Bose–Bose mixture on the simple cubic lattice at filling 1/2 + 1/2

Each site of the infinite simple cubic lattice holds any number of bosons a and b, with n = n_a + n_b. A site has 6 neighbours.
H = −Σ_⟨ij⟩ K_ij + Σ u_i, with K_ij = a_i†a_j + b_i†b_j + h.c. and u = 5n_a(n_a − 1) + 5n_b(n_b − 1) − 5n_a n_b.
Bound e, the lowest energy per site at mean density ⟨n_a⟩ = 1/2 and ⟨n_b⟩ = 1/2.

Bounds and percentage ranges are rounded outwards (lower ends down, upper ends up). Gaps and other percentages come from the printed numbers.

Anderson's bound writes H as a sum of overlapping cluster Hamiltonians h, each at least its lowest level. A chemical potential handles the density: replacing u by v = u + 6n shifts e by 6. Each h conserves N = Σ n, so small N can be diagonalized (levels at or near the minimum are rounded down, to certified floors). For the tail of large N, h is bounded by a sum of one-site floors, since ±K_ij ≤ n_i + n_j, and minimizing over the composition gives u ≥ (5/4)n² − 5n.
A bond has h = −K₁₂ + (1/6)(v₁ + v₂). On |a, b⟩, |ab, 0⟩ (symmetrized) it is [2, −2; −2, 7/6]. For N = 0…7 the lowest levels, with their (N_a, N_b), are 0, 0 (1, 0), −0.4597 (1, 1), −0.21 (2, 1), −0.38 (2, 2), 0.262 (3, 2), 0.484 (3, 3), 1.512 (4, 3). For whole n the floor is (5/24)n² − (5/6)n ≥ 0.7n − 2.8 on each end, so h ≥ 0.7N − 5.6, which is at least 0 from N = 8 on. So e ≥ −6 + 3 × (−0.4597) ≥ −7.380.

Trial states bound e from above. The best Gutzwiller product of one-site states that was found has probabilities P(0), P(1), … ≈ 0.353, 0.364, 0.223, 0.052, 0.007, 0.001, <0.001, … with |⟨a⟩| = 0.67 and |⟨b⟩| = 0.67. From its unrounded amplitudes, on-site energy −0.641 and hopping −5.316 give e ≤ −5.957. Products of clusters of 2 sites, holding 1/6 of the bonds, give −5.968.

In the table, a cluster's bonds first have equal weights within a class, each with its share of its ends. Then each u, n_a, n_b and bond gets its own weight. The chemical potential is optimized for every entry. Sectors up to the listed N are certified one by one, on symmetric states, which hold the lowest level by Perron–Frobenius. Gaps from the reweighted bounds to −5.968 are relative to T = 5.32, the size of the hopping energy in the cluster product.
clusters | sites | N ≤ | states in the largest sector | e ≥ (equal) | e ≥ (reweighted) | gap | seconds
bonds | 2 | 18 | 50 | −7.379 | −7.379 | 27% | 0.5
pairs of adjacent bonds | 3 | 13 | 512 | −6.782 | −6.768 | 15% | 2
4-rings | 4 | 16 | 3569 | −6.633 | −6.633 | 13% | 5

At the optimum the 4-site cluster has N = 4, and P(n) ≈ 0.331, 0.377, 0.255, 0.034, 0.003, <0.001, …, against 0.353, 0.363, 0.224, 0.052, 0.007, 0.001, <0.001, … in the cluster product. Thus −6.633 ≤ e ≤ −5.968, and the Gutzwiller bound is too high by 0.20% to 13% of T.

With the hopping scaled by s, using reweighted pairs of adjacent bonds:
s | e ≥ | Gutzwiller e ≤
1/4 | −2.963 | −2.589
1/2 | −4.068 | −3.478
3/4 | −5.380 | −4.662
5/4 | −8.193 | −7.310
3/2 | −9.638 | −8.698
2 | −12.563 | −11.537
As e is concave in s, the true hopping energy at s = 1 is at least (−12.563 + 5.968)/1 = −6.595 and at most (−5.968 + 2.963)/0.75 < −4.006.